Heat-bath dynamics of the paths of a 4-state Markov chain

A doubly infinite sequence of the letters a, b, c, d is a stationary Markov chain, whose transition matrix is [[2,1,2,1], [4,0,1,1], [3,1,2,0], [2,1,2,1]]/6. At rate 1 each site is redrawn given all the others. Bound the generator's gap Δ in equilibrium.

All bounds are rounded outwards (lower ones down, upper ones up). The percentage width comes from the printed bounds, as does the percentage after “at least”, which is rounded down.

Minus the generator is H = Σhᵢ, with projectors hᵢ = 1 − (conditional average over site i). In each context, with a dot for that site, the odds of a:b:c:d are
2:2:3:1 in a·a d·a
2:0:2:1 in a·b d·b
4:1:4:2 in a·c d·c
2:1:0:1 in a·d d·d
8:0:3:2 in b·a
4:0:1:1 in b·b b·c
4:0:0:1 in b·d
3:2:3:0 in c·a
3:0:2:0 in c·b
6:1:4:0 in c·c
3:1:0:0 in c·d
The moves connect all fillings of 2 or more sites, so only constants are invariant.

Path coupling gives Δ ≥ κ if a one-site difference between two copies always heals faster, by κ, than it spreads. The same update rule extends to forbidden configurations, so the copies may pass through those. The difference heals at rate 1, and spreads at the total variation by which it shifts a neighbour's law. When the site beyond is a, b, c, d, that is:
difference | left | right | worst total
a/b | 1/4, 5/78, 1/4, 1/4 | 41/104, 4/15, 10/33, 3/10 | 67/104
a/c | 15/88, 5/78, 15/88, 15/88 | 1/8, 1/5, 2/11, 1/4 | 37/88
a/d | 3/8, 3/13, 3/8, 3/8 | 0, 0, 0, 0 | 3/8
b/c | 1/11, 0, 1/11, 1/11 | 41/104, 7/30, 19/66, 1/4 | 555/1144
b/d | 2/5, 1/6, 2/5, 2/5 | 41/104, 4/15, 10/33, 3/10 | 413/520
c/d | 4/11, 1/6, 4/11, 4/11 | 1/8, 1/5, 2/11, 1/4 | 27/44
So κ = 1 − 413/520 = 107/520.

H² is H plus anticommutators, and only nearby ones can be negative. They obey {hᵢ,hⱼ} ≥ −c(hᵢ + hⱼ), with c the largest canonical correlation below 1 between the two sites, given the rest. The leading cases, one for each nonzero value:
context | joint weights | c²
a··a | [[8,8,12,4], [8,0,3,2], [12,8,12,0], [4,4,6,2]] | (64x − 3)(4576x − 391) = 0, x = 0.0854
a··b | [[4,0,4,2], [4,0,1,1], [6,0,4,0], [2,0,2,1]] | (1320x − 49)(40x − 3) = 0, x = 3/40
a··c | [[8,2,8,4], [8,0,2,2], [12,2,8,0], [4,1,4,2]] | (2904x − 157)(44x − 3) = 0, x = 3/44
a··d | [[4,2,0,2], [4,0,0,1], [6,2,0,0], [2,1,0,1]] | (16x − 1)(32x − 3) = 0, x = 3/32
b··a | [[8,8,12,4], [0,0,0,0], [3,2,3,0], [2,2,3,1]] | 3/104
b··b | [[8,0,8,4], [0,0,0,0], [3,0,2,0], [2,0,2,1]] | 3/65
b··c | [[16,4,16,8], [0,0,0,0], [6,1,4,0], [4,1,4,2]] | 6/143
b··d | [[8,4,0,4], [0,0,0,0], [3,1,0,0], [2,1,0,1]] | 3/52
So c ≤ 0.307: H² ≥ (1 − 2c)H gives Δ ≥ 0.386.

The transfer matrix on a, b, c, d is [[2,1,2,1], [4,0,1,1], [3,1,2,0], [2,1,2,1]]/6. From (6x + 1)x²(x − 1) = 0 its top eigenvalue is 1, with left vector (109, 36, 78, 29) and right (1, 1, 1, 1). So P(aa) = 109/756, P(ab) = 109/1512, P(ac) = 109/756, P(ad) = 109/1512, P(ba) = 2/21, P(bc) = 1/42, P(bd) = 1/42, P(ca) = 13/84, P(cb) = 13/252, P(cc) = 13/126, P(da) = 29/756, P(db) = 29/1512, P(dc) = 29/756, P(dd) = 29/1512.

Upper bounds. A test function Σₓe^(ikx)uₓ gives Δ ≤ f/S, its Dirichlet form over its variance, per site. Below, [w] is 1 where the string w occurs and 0 elsewhere. For u = [b] at k = π, f sums probability × rate × |change|² over one direction of each move that contributes: a(b→a)a 109/2268 × 1/4 × 1; a(b→a)c 109/9072 × 4/11 × 1; a(b→a)d 109/9072 × 1/2 × 1; a(c→b)a 109/1512 × 1/4 × 1; a(c→b)c 109/2268 × 1/11 × 1; a(d→b)a 109/4536 × 1/4 × 1; a(d→b)c 109/4536 × 1/11 × 1; a(d→b)d 109/9072 × 1/4 × 1; c(b→a)a 13/378 × 3/8 × 1; c(b→a)c 13/1512 × 6/11 × 1; c(b→a)d 13/1512 × 3/4 × 1; c(c→b)a 13/252 × 1/4 × 1; c(c→b)c 13/378 × 1/11 × 1; d(b→a)a 29/2268 × 1/4 × 1; d(b→a)c 29/9072 × 4/11 × 1; d(b→a)d 29/9072 × 1/2 × 1; d(c→b)a 29/1512 × 1/4 × 1; d(c→b)c 29/2268 × 1/11 × 1; d(d→b)a 29/4536 × 1/4 × 1; d(d→b)c 29/4536 × 1/11 × 1; d(d→b)d 29/9072 × 1/4 × 1. S is the Fourier sum of the covariances at all distances, and both come from unrounded values. The best few distinct bounds from each length of string, with k the best multiple of π/2 or π/3 for each u:
u | mean | covariance at distance 0, 1, … | k | S | f | Δ ≤
[a] | 109/252 | 0.245, −0.0429, 109/21168 | π | 0.3436 | 0.2215 | 0.645
[b] | 1/7 | 6/49, −1/49, 1/294 | π | 6/35 | 205/1848 | 0.648
[a] − [b] | 73/252 | 0.491, −0.107, 325/15876 | π | 6847/9072 | 0.437 | 0.580
[a] − [d] | 20/63 | 3547/7938, −190/3969, 20/3969 | π | 629/1134 | 0.413 | 0.745
[ab] | 109/1512 | 0.0669, −0.00520, 0.00281 | π | 0.0850 | 0.0898 | 1.06
[ba] | 2/21 | 38/441, −4/441, 2/1323 | π | 34/315 | 841/8190 | 841/884
Optimizing u on 2, 3, 4, 5 sites (10, 35, 122, 426 parameters, 1 s) gives Δ ≤ 0.5733, 0.5703, 0.5702, 0.5702 at k = π.

Lower bounds. Let εₘ be the least nonzero level of m consecutive terms with the worst fixed boundary. Terms more than 1 apart commute, so their products are ≥ 0, and ‖h‖ ≤ 1. Squaring the block and adding its translates, as Knabe did, then gives Δ ≥ (mεₘ − 1)/(m − 1). Gosset and Mozgunov's weights j(m + 1 − j) on the terms give (25/21)(ε₄ − 1/5) at m = 4. A semidefinite program also finds a γ for which H² − γH splits into positive m-term pieces and positive distant products, so Δ ≥ γ.
m | largest matrix | εₘ ≥ | that boundary | Knabe | Gosset–Mozgunov | unknowns in the program | γ | seconds
2 | 14 | 0.6938 | a…d | 0.3876 | 0.3876 | 54 | 0.521 | 0.1
3 | 49 | 0.6191 | a…d | 0.428 | 0.443 | 869 | 0.5682 | 0.7
4 | 171 | 0.6008 | a…d | 0.467 | 0.477 | – | not run | 0.1

So 0.5682 ≤ Δ ≤ 0.5702, a width of 0.35% of the upper bound. The level ε₄ exceeds Δ by at least 5.3%.